Lowest level of a polyomino of 13 squares with repulsive walls

A · · · ·
B C D E F
G H I · ·
J K L M ·

In the union of these 13 unit squares, a particle has the energy ∫|∇ψ|² + ∮αψ², so that ∂ψ/∂n + αψ = 0 on the boundary. Here α = 3 on every wall. Bound the lowest eigenvalue λ, in the continuum. Then bound the probabilities of some well-occupied squares.

Bounds, including those on probabilities, are rounded outwards (lower ones down, upper ones up). Gaps and the probabilities' ranges come from the printed bounds.

A constant ψ gives λ ≤ (3×20)/13 = 60/13. Along a straight run of squares, the energy per unit probability is at least the lowest level of an interval with the same length and end coefficients.

direction | runs | length | α at the ends | level ≥
along x | A | 1 | 3, 3 | 3.906
along x | BCDEF | 5 | 3, 3 | 0.308
along x | GHI | 3 | 3, 3 | 0.741
along x | JKLM | 4 | 3, 3 | 0.455
along y | ABGJ | 4 | 3, 3 | 0.455
along y | CHK, DIL | 3 | 3, 3 | 0.741
along y | E, F, M | 1 | 3, 3 | 3.906

No square's two runs are cheaper than B's, so slicing gives λ ≥ 0.763.

From above, try a piecewise bilinear ψ with these corner values:

 1  0  ·  ·  ·  ·
 3  6  6  3  0  0
 6 20 20  6  0  0
 6 20 20  6  0  ·
 2  6  6  3  1  ·

Summed over A to M, ∫|∇ψ|² = (118 + 988 + 1176 + 988 + 144 + 0 + 1176 + 0 + 1176 + 1072 + 1176 + 988 + 118)/6 = 1520 and ∫ψ² = (280 + 3220 + 6672 + 3220 + 252 + 0 + 6672 + 14400 + 6672 + 3112 + 6672 + 3220 + 280)/36 = 4556/3. The integral of ψ² is 290 where α = 3. So λ ≤ 3585/2278 ≤ 1.574.

Hersch's method gives each shared edge its own number p, and adds p∫ψ² over that edge to the energy on one side and −p∫ψ² on the other, which changes nothing in total. Each square then separates into intervals with these Robin coefficients at their ends (α at walls), and λ is at least the lowest square's level. The table gives each interval's two coefficients and its ground state, with rounded constants and coordinates measured within the square, and adds up the exact levels, each rounded down.

square | x ends: ground state | y ends: ground state | level ≥
A | (3, 3): sin(1.98x + 0.58) | (−1.62, 3): sinh(1.58(1−y) + 0.58) | 3.906 − 2.489 = 1.417
B | (3, −0.3): sin(0.958x + 0.31) | (−0.34, 1.62): sin(0.711(1−y) + 0.41) | 0.918 + 0.505 = 1.423
C | (0.3, 0.35): cos(0.785x − 0.37) | (−0.36, 3): sin(0.899(1−y) + 0.29) | 0.615 + 0.807 = 1.422
D | (−0.35, 1.57): sin(0.687(1−x) + 0.41) | (−0.28, 3): sin(0.977(1−y) + 0.31) | 0.472 + 0.954 = 1.426
E | (−1.57, 1.62): sinh(1.57(1−x) + 2.1) | (3, 3): sin(1.98y + 0.58) | −2.458 + 3.906 = 1.448
F | (−1.62, 3): sinh(1.58(1−x) + 0.58) | (3, 3): sin(1.98y + 0.58) | −2.489 + 3.906 = 1.417
G | (3, −0.41): sin(0.844x + 0.27) | (0.41, 0.34): cos(0.839y − 0.45) | 0.713 + 0.704 = 1.417
H | (0.41, 0.33): cos(0.834x − 0.46) | (0.41, 0.36): cos(0.850y − 0.45) | 0.695 + 0.722 = 1.417
I | (−0.33, 3): sin(0.929(1−x) + 0.30) | (0.3, 0.28): cos(0.744y − 0.38) | 0.863 + 0.552 = 1.415
J | (3, −0.41): sin(0.844x + 0.27) | (3, −0.41): sin(0.844y + 0.27) | 0.713 + 0.713 = 1.426
K | (0.41, 0.34): cos(0.839x − 0.45) | (3, −0.41): sin(0.844y + 0.27) | 0.704 + 0.713 = 1.417
L | (−0.34, 1.62): sin(0.711(1−x) + 0.41) | (3, −0.3): sin(0.958y + 0.31) | 0.505 + 0.918 = 1.423
M | (−1.62, 3): sinh(1.58(1−x) + 0.58) | (3, 3): sin(1.98y + 0.58) | −2.489 + 3.906 = 1.417

Hence λ ≥ 1.415, set by I. Subdividing tightens this. Each row below uses the optimal p on its grid for the lower bound, and Rayleigh–Ritz with piecewise biquadratic functions for the upper one. Graded parts grow as 1:3:5:… from both ends.

parts per side | numbers p | functions | lower | upper | gap/upper | time
1 | 16 | 73 | 1.420 | 1.438 | 1.3% | 10 ms
2 equal | 84 | 249 | 1.4269 | 1.4338 | 0.48% | 30 ms
4 graded | 376 | 913 | 1.4311 | 1.4329 | 0.13% | 50 ms
8 graded | 1584 | 3489 | 1.43229 | 1.43277 | 0.034% | 0.3 s
16 graded | 6496 | 13633 | 1.43262 | 1.43275 | 0.0091% | 0.9 s

Add a potential ±v where the ground state has probability P. As a trial state it gives λ(±v) ≤ λ ± vP, so with λ ≤ 1.43275, Hersch's lower bounds on λ(+v) and λ(−v) confine P.

place | v | λ(+v) ≥ | λ(−v) ≥ | proved range of P | best trial state
H | 0.1 | 1.45814 | 1.40654 | 25.3% to 26.3% | 25.8%
I | 0.1 | 1.44493 | 1.41977 | 12.1% to 13.0% | 12.6%
C | 0.1 | 1.44475 | 1.41996 | 12.0% to 12.8% | 12.4%
K | 0.1 | 1.44414 | 1.42057 | 11.3% to 12.2% | 11.8%